A sum of squares for the Hubbard model on a single bond

The operator cᵢσ removes an electron of spin σ, with nᵢσ = c†ᵢσcᵢσ and nᵢ = nᵢ↑ + nᵢ↓. Summing over both spins, over all sites and over the bond 1–2, H = −Σ t(c†ᵢσcⱼσ + h.c.) + Σ U nᵢ↑nᵢ↓. There are N particles. Enclose the lowest eigenvalue E₀ for
  (a) t = 3; U = 4; N = 2
  (b) t = 2; U = 1; N = 3
  (c) t = 1; U = 4; N = 2

Bounds are rounded outwards (lower ones down, upper ones up). Unless stated otherwise, percentages come from the rounded numbers as printed.

(a) The aim is to write the energy as a constant plus squares A†A, whose means cannot be negative. H is unchanged by complex conjugation, ↑ ↔ ↓ and the site permutation (1 2). Average the ground state over the group that these generate, and write ≃ between operators that then have equal means. Then H ≃ −12c†₁↑c₂↑ + 8n₁↑n₁↓. Take
  A₁ = 6n₁↑ − 6n₂↑ − 3n₂↓ − 5c†₁↑c₂↑ + 9c†₂↑c₁↑ − 4n₂↑n₂↓
    A₁†A₁ = 117n₁↑ + 61n₂↑ + 9n₂↓ − 178n₁↑n₂↑ − 36n₁↑n₂↓ + 124n₂↑n₂↓ − 48n₁↑n₂↑n₂↓ − (84c†₁↑c₂↑ + 48n₂↓c†₁↑c₂↑ + h.c.) ≃ 187n₁↑ − 168c†₁↑c₂↑ + 124n₁↑n₁↓ − 178n₁↑n₂↑ − 36n₁↑n₂↓ − 96n₁↑c†₁↓c₂↓ − 48n₁↑n₁↓n₂↑
  A₂ = 4c†₁↑c†₁↓ + 3c†₁↑c†₂↓ (a Q condition, as squares of pairs c†c† are called)
    A₂†A₂ = 25 − 25n₁↑ − 16n₁↓ − 9n₂↓ + 16n₁↑n₁↓ + 9n₁↑n₂↓ − (12c†₁↓c₂↓ − 12n₁↑c†₁↓c₂↓ + h.c.) ≃ 25 − 50n₁↑ − 24c†₁↑c₂↑ + 16n₁↑n₁↓ + 9n₁↑n₂↓ + 24n₁↑c†₁↓c₂↓
  (Σn − 2) ≃ −2 + 4n₁↑, whose mean is 0
Let W = A₁†A₁ + 4A₂†A₂ + 3(Σn − 2), and compare it with the energy term by term:
operator | coefficient in W | in 24H
c†₁↑c₂↑ | −168 + 4·(−24) = −264 | −288
n₁↑n₁↓ | 124 + 4·16 = 188 | 192
n₁↑ | 187 + 4·(−50) + 3·4 = −1 | 0
n₁↑n₂↑ | −178 | 0
n₁↑n₂↓ | −36 + 4·9 = 0 | 0
n₁↑n₁↓n₂↑ | −48 | 0
n₁↑c†₁↓c₂↓ | −96 + 4·24 = 0 | 0
1 | 4·25 + 3·(−2) = 94 | 0
So 24H ≃ W − 94 + n₁↑ − 24c†₁↑c₂↑ + 4n₁↑n₁↓ + 178n₁↑n₂↑ + 48n₁↑n₁↓n₂↑. As ⟨W⟩ ≥ 0 and products of n's have means in [0, 1] and the other terms in [−½, ½], E₀ ≥ (−94 − 12)/24 = −53/12 ≥ −4.4167.

For an upper bound, take the state (unnormalized; a ket lists its sites' occupations 0, ↑, ↓ or 2, and its own creation operators stand in the order of those sites, ↑ before ↓):
  3|20⟩ + 4|↑↓⟩ − 4|↓↑⟩ + 3|02⟩ on sites 1 and 2, with ⟨c†₁↑c₂↑⟩ = ⟨c†₁↓c₂↓⟩ = 12/25, ⟨n₁↑n₁↓⟩ = ⟨n₂↑n₂↓⟩ = 9/50
This gives −12·(12/25) = −144/25 from the hopping and 8·(9/50) = 36/25 from the interaction. So ⟨H⟩ = −4.32.

Hence −4.4167 ≤ E₀ ≤ −4.32, a gap of 1.7% of the energy that the trial state gains by hopping (5.76). Numerically (uncertified) E₀ ≈ −4.3246, so the lower bound has 95% of the slack. Of the unrounded lower bound's slack in the ground state, in shares rounded to add up, the squares in turn hold 18%, 1%, and the leftover terms 81%.

(b) Average as before. Then H ≃ −8c†₁↑c₂↑ + 2n₁↑n₁↓. Take
  A₁ = c†₁↑ + c†₂↑
    A₁†A₁ = 2 − n₁↑ − n₂↑ − (c†₁↑c₂↑ + h.c.) ≃ 2 − 2n₁↑ − 2c†₁↑c₂↑
  A₂ = c†₂↑c†₂↓ (a Q condition)
    A₂†A₂ = 1 − n₂↑ − n₂↓ + n₂↑n₂↓ ≃ 1 − 2n₁↑ + n₁↑n₁↓
  (Σn − 3) ≃ −3 + 4n₁↑, whose mean is 0
Let W = 4A₁†A₁ + 2A₂†A₂ + 3(Σn − 3):
operator | in W | in H
c†₁↑c₂↑ | 4·(−2) = −8 | −8
n₁↑n₁↓ | 2 | 2
n₁↑ | 4·(−2) + 2·(−2) + 3·4 = 0 | 0
1 | 4·2 + 2 + 3·(−3) = 1 | 0
So H ≃ W − 1. As ⟨W⟩ ≥ 0, E₀ ≥ −1.

For an upper bound, take the state:
  |2↑⟩ − |↑2⟩ on sites 1 and 2, with ⟨c†₁↑c₂↑⟩ = 0, ⟨c†₁↓c₂↓⟩ = ⟨n₁↑n₁↓⟩ = ⟨n₂↑n₂↓⟩ = 1/2
This gives −4·(1/2) = −2 from the hopping and 2·(1/2) = 1 from the interaction. So ⟨H⟩ = −1. The bounds meet, so E₀ = −1.

(c) Average as before. Then H ≃ −4c†₁↑c₂↑ + 8n₁↑n₁↓. Take
  A₁ = 7n₁↑ − 2n₂↑ − 2n₂↓ − 8c†₁↑c₂↑ + 2c†₂↑c₁↑ + 12n₁↑n₁↓
    A₁†A₁ = 53n₁↑ + 68n₂↑ + 4n₂↓ + 312n₁↑n₁↓ − 96n₁↑n₂↑ − 28n₁↑n₂↓ + 8n₂↑n₂↓ − 48n₁↑n₁↓n₂↑ − 48n₁↑n₁↓n₂↓ − (60c†₁↑c₂↑ + 96n₁↓c†₁↑c₂↑ − 12n₂↓c†₁↑c₂↑ + h.c.) ≃ 125n₁↑ − 120c†₁↑c₂↑ + 320n₁↑n₁↓ − 96n₁↑n₂↑ − 28n₁↑n₂↓ − 168n₁↑c†₁↓c₂↓ − 96n₁↑n₁↓n₂↑
  A₂ = c†₁↓c†₂↑ − 3c†₂↑c†₂↓ (a Q condition)
    A₂†A₂ = 10 − n₁↓ − 10n₂↑ − 9n₂↓ + n₁↓n₂↑ + 9n₂↑n₂↓ − (3c†₁↓c₂↓ − 3n₂↑c†₁↓c₂↓ + h.c.) ≃ 10 − 20n₁↑ − 6c†₁↑c₂↑ + 9n₁↑n₁↓ + n₁↑n₂↓ + 6n₁↑c†₁↓c₂↓
  (Σn − 2) ≃ −2 + 4n₁↑, whose mean is 0
Let W = A₁†A₁ + 28A₂†A₂ + 109(Σn − 2):
operator | in W | in 72H
c†₁↑c₂↑ | −120 + 28·(−6) = −288 | −288
n₁↑n₁↓ | 320 + 28·9 = 572 | 576
n₁↑ | 125 + 28·(−20) + 109·4 = 1 | 0
n₁↑n₂↑ | −96 | 0
n₁↑n₂↓ | −28 + 28 = 0 | 0
n₁↑n₁↓n₂↑ | −96 | 0
n₁↑c†₁↓c₂↓ | −168 + 28·6 = 0 | 0
1 | 28·10 + 109·(−2) = 62 | 0
So 72H ≃ W − 62 − n₁↑ + 4n₁↑n₁↓ + 96n₁↑n₂↑ + 96n₁↑n₁↓n₂↑. Thus E₀ ≥ (−62 − 1)/72 = −7/8 = −0.875.

For an upper bound, take the state:
  2|20⟩ + 5|↑↓⟩ − 5|↓↑⟩ + 2|02⟩ on sites 1 and 2, with ⟨c†₁↑c₂↑⟩ = ⟨c†₁↓c₂↓⟩ = 10/29, ⟨n₁↑n₁↓⟩ = ⟨n₂↑n₂↓⟩ = 2/29
This gives −4·(10/29) = −40/29 from the hopping and 8·(2/29) = 16/29 from the interaction. So ⟨H⟩ = −24/29 ≤ −0.8275.

Hence −0.875 ≤ E₀ ≤ −0.8275, a gap of 3.4% of the energy that the trial state gains by hopping (1.379). Numerically E₀ ≈ −0.8284, so the lower bound has 98% of the slack. The squares hold 55%, 21%, and the leftover terms 24%.